Weighted Anderson clusters for the spin-(½, 2) Heisenberg ladder with unequal diagonals

Each cell n ∈ ℤ has spins aₙ and bₙ of lengths ½ and 2 (ħ = 1), and

H = Σₙ [aₙ·aₙ₊₁ + bₙ·bₙ₊₁ + 0.75 aₙ·bₙ − 1.5 aₙ·bₙ₊₁ + 1.5 bₙ·aₙ₊₁].

Bound the ground-state energy per cell, e, by sharing each coupling among its copies in a finite cluster, equally and then optimally.

Gaps come from the printed, rounded bounds.

If the translates of K add up to H, then e is at least K's lowest level. All bounds are verified and rounded outwards. On the consecutive sites a₁, b₁, a₂, b₂ (written a₁…b₂), equal shares give

K = a₁·a₂ + b₁·b₂ + (3/8) (a₁·b₁ + a₂·b₂) − (3/2) a₁·b₂ + (3/2) b₁·a₂.

For total spin 1, with a₁ + b₁ and a₁ + b₁ + a₂ of lengths (3/2, 1), (3/2, 2), (5/2, 2) or (5/2, 3), the matrix is [[−253/32, −27/32, 3√6/4, 0], [−27/32, −873/160, −19√6/60, √21/3], [3√6/4, −19√6/60, −1123/240, −√14/48], [0, √21/3, −√14/48, −41/24]]. The lowest sectors of K begin at −(95 + √385)/16 ≈ −7.164 for total spin 0 (2 multiplets), −8.812 for 1 (4), −7.021 for 2 (4) and −4.257 for 3 (4). So e ≥ −8.812.

The lowest multiplet has ⟨a₁·b₁⟩ = −1.14 and ⟨a₂·b₂⟩ = 0.94. To first order, moving part of a positive coupling to a copy with a higher mean raises the level. Optimizing and rounding gives

K = a₁·a₂ + b₁·b₂ − 0.75 a₁·b₁ + 1.5 a₂·b₂ − 1.5 a₁·b₂ + 1.5 b₁·a₂.

For total spin 1, with a₁ + b₁ and a₁ + b₁ + a₂ of lengths (3/2, 1), (3/2, 2), (5/2, 2) or (5/2, 3), the matrix is [[−43/8, 0, 3√6/4, 0], [0, −207/40, −19√6/60, √21/3], [3√6/4, −19√6/60, −73/15, √14/6], [0, √21/3, √14/6, −13/3]]. The lowest sectors of K begin at −(95 + √385)/16 ≈ −7.164 for total spin 0, −7.425 for 1, −6.676 for 2 and −4.947 for 3. So e ≥ −7.425. This cluster's −7.415 in the table below uses the shares before rounding.

Matrix-product states of bond dimension χ give e ≤ −5.612 (χ = 2), −5.814 (χ = 4), −6.050 (χ = 8), −6.239 (χ = 16), −6.279 (χ = 32) and −6.289 (χ = 48). For 7 of the 10 clusters tried, picked by their results, the table has the lower bound with equal shares, that level's total spin, and the bound with optimized shares. A gap is the distance to −6.289 as a fraction of |e| ≈ 6.289.

cluster | spins | states | equal shares | total spin | gap | optimized | gap | time
a₁…b₂ | 4 | 100 | −8.812 | 1 | 40% | −7.415 | 18% | 0.01 s
b₁…b₃ | 5 | 500 | −6.837 | 2 | 8.7% | −6.756 | 7.4% | 0.03 s
a₁…b₃ | 6 | 1000 | −7.313 | 3/2 | 16% | −6.720 | 6.9% | 0.06 s
a₁…a₄ | 7 | 2000 | −7.560 | 2 | 20% | −6.720 | 6.9% | 0.2 s
b₁…b₄ | 7 | 5000 | −6.710 | 3/2 | 6.7% | −6.575 | 4.5% | 0.4 s
a₁…b₄ | 8 | 10000 | −7.013 | 1 | 12% | −6.510 | 3.5% | 0.8 s
a₁…a₅ | 9 | 20000 | −7.359 | ½ | 17% | −6.499 | 3.3% | 1 s

So −6.499 ≤ e ≤ −6.289. The lower bound comes from the row a₁…a₅, by a separate certificate that is not printed. On a₁…a₄ optimizing gains 0.840. With the rest kept equal, reweighting aₙ·aₙ₊₁ and bₙ·bₙ₊₁ alone recovers 3% of the unrounded gain; aₙ·bₙ alone, 34%; aₙ·bₙ₊₁ alone, 0.1%; bₙ·aₙ₊₁ alone, 21% (separate gains need not add up).

On a₁…a₅, the rounded shares below, listed from left to right, prove e ≥ −6.504. This cluster's −6.499 in the table above uses the shares before rounding. At the optimum, some state of the lowest level gives all copies of a term one mean. The means are uncertified.

term | copies' means at equal shares | new shares | common mean at the optimum | trial state
aₙ·aₙ₊₁ | −0.17, −0.40, 0.12, −0.27 | 0.18, 0.47, 0.22, 0.13 | −0.272 | −0.271
bₙ·bₙ₊₁ | −5.36, −3.86, −4.86 | 0.27, 0.47, 0.26 | −4.214 | −4.107
aₙ·bₙ | −1.40, −0.64, −0.87, 0.89 | −0.14, 0.28, 0.38, 0.23 | −0.405 | −0.476
aₙ·bₙ₊₁ | 0.99, 0.91, 0.83 | −0.33, −0.53, −0.64 | 0.759 | 0.776
bₙ·aₙ₊₁ | 0.47, 0.23, −1.27, −1.40 | 0.45, 0.74, 0.3, 0.01 | −0.381 | −0.260

With coupling J on bₙ·aₙ₊₁, the cluster a₁…b₂ has these rounded best shares. The upper bounds use χ ≤ 16.

J | equal-share bound | shares of aₙ·bₙ | e ≥ | e ≤
0.375 | −8.200 | 0.375, 0.375 | −8.200 | −6.967
0.75 | −7.842 | 0.375, 0.375 | −7.842 | −6.644
2.25 | −9.928 | −1.25, 2 | −7.994 | −6.875
3 | −11.050 | −1.5, 2.25 | −8.749 | −7.872